A particle in an octomino

· · A · · ·
· · B · · ·
C D E F G H

A to H are unit squares. Bound the lowest eigenvalue λ of the continuum −∇² in the lettered region, with ψ = 0 on its walls. Which shared edges matter most to the lower bound?

Bounds are rounded outwards (lower ones down, upper ones up). Gaps and losses come from the printed bounds.

Enlarging the region lowers λ, so the enclosing 6×3 box gives λ ≥ π²(1/36 + 1/9) ≥ 1.370. Rounding it into a disc of the same area 8 also lowers it (Faber–Krahn), so λ ≥ 2.4048²π/8 ≥ 2.271. Along a wall-to-wall chord of length ℓ, the kinetic energy is at least π²/ℓ² per unit probability. Summed over the axis-parallel chords through a point, 1/ℓ² is 1/36 + 1/9 = 5/36 in E; 1/36 + 1 = 37/36 in C, D, F, G and H; 1/9 + 1 = 10/9 in A and B. So λ ≥ 5π²/36 ≥ 1.370.

The inscribed 6×1 rectangle CDEFGH gives λ ≤ 37π²/36 ≤ 10.15. A better trial state mixes the normalized ground states of two rectangles, each extended by zero: u₁ on CDEFGH (6×1, level 10.15) and u₂ on ABE (1×3, level 10.97). Where they overlap, (∫uᵢuⱼ, ∫∇uᵢ·∇uⱼ) is (0.178, 0.245) for u₁u₂. These are rounded to the safe side, and ψ = 10u₁ + 7u₂ has ∫ψ² ≥ 173.92 and ∫|∇ψ|² ≤ 1586.83, so λ ≤ 9.124.

Hersch's method gives each shared edge its own number p, and adds p∫ψ² over that edge to the energy on one side and −p∫ψ² on the other, which changes nothing in total. Each square then separates into intervals with these Robin coefficients at their ends (∞ at walls), and λ is at least the lowest square's level. The table gives each interval's two coefficients and its ground state, with rounded constants and coordinates measured within the square, and adds up the exact levels, each rounded down.

square | x ends: ground state | y ends: ground state | level ≥
A | (∞, ∞): sin(πx) | (−1.7, ∞): sinh(1.55(1−y)) | 9.86 − 2.42 = 7.44
B | (∞, ∞): sin(πx) | (−1.6, 1.7): sinh(1.60(1−y) + 1.7) | 9.86 − 2.55 = 7.31
C | (∞, −1.7): sinh(1.55x) | (∞, ∞): sin(πy) | −2.42 + 9.86 = 7.44
D | (1.7, −1.6): sinh(1.60x + 1.7) | (∞, ∞): sin(πy) | −2.55 + 9.86 = 7.31
E | (1.6, 1.6): cos(1.58x − 0.79) | (∞, 1.6): sin(2.20y) | 2.50 + 4.83 = 7.33
F | (−1.6, 1.6): exp(−1.6x) | (∞, ∞): sin(πy) | −2.56 + 9.86 = 7.30
G | (−1.6, 1.7): sinh(1.60(1−x) + 1.7) | (∞, ∞): sin(πy) | −2.55 + 9.86 = 7.31
H | (−1.7, ∞): sinh(1.55(1−x)) | (∞, ∞): sin(πy) | −2.42 + 9.86 = 7.44

Hence λ ≥ 7.30, set by F. Subdividing tightens this. Each row below uses the optimal p on its grid for the lower bound, and Rayleigh–Ritz with piecewise biquadratic functions for the upper one. Graded parts grow as 1:3:5:… from both ends.

parts per side | numbers p | functions | lower | upper | gap/upper | time
1 | 7 | 15 | 7.33 | 8.20 | 11% | 8 ms
2 equal | 46 | 93 | 7.43 | 8.07 | 7.9% | 10 ms
4 equal | 220 | 441 | 7.67 | 7.99 | 4.0% | 30 ms
8 equal | 952 | 1905 | 7.82 | 7.97 | 1.9% | 0.1 s
8 graded | 952 | 1905 | 7.886 | 7.951 | 0.82% | 90 ms
16 graded | 3952 | 7905 | 7.929 | 7.949 | 0.25% | 0.4 s

The certificate's 7.30 closes 89% of the gap between Faber–Krahn's 2.271 and the upper bound 7.949.

The undivided squares give 7.333 with optimal p. Here one edge at a time is held at p = 0, a plain Neumann cut, and the others are re-optimized.

edge | size of its best p | λ ≥ | loss
B–E | 1.60 | 5.519 | 1.814
D–E | 1.60 | 6.269 | 1.064
E–F | 1.59 | 6.269 | 1.064
A–B | 1.73 | 7.251 | 0.082
C–D | 1.73 | 7.286 | 0.047
F–G | 1.60 | 7.288 | 0.045
G–H | 1.73 | 7.331 | 0.002

The largest p, 1.73 at A–B (tied with two others), isn't the most needed: its two squares hold 17% of the best trial state, and those of B–E hold 77%.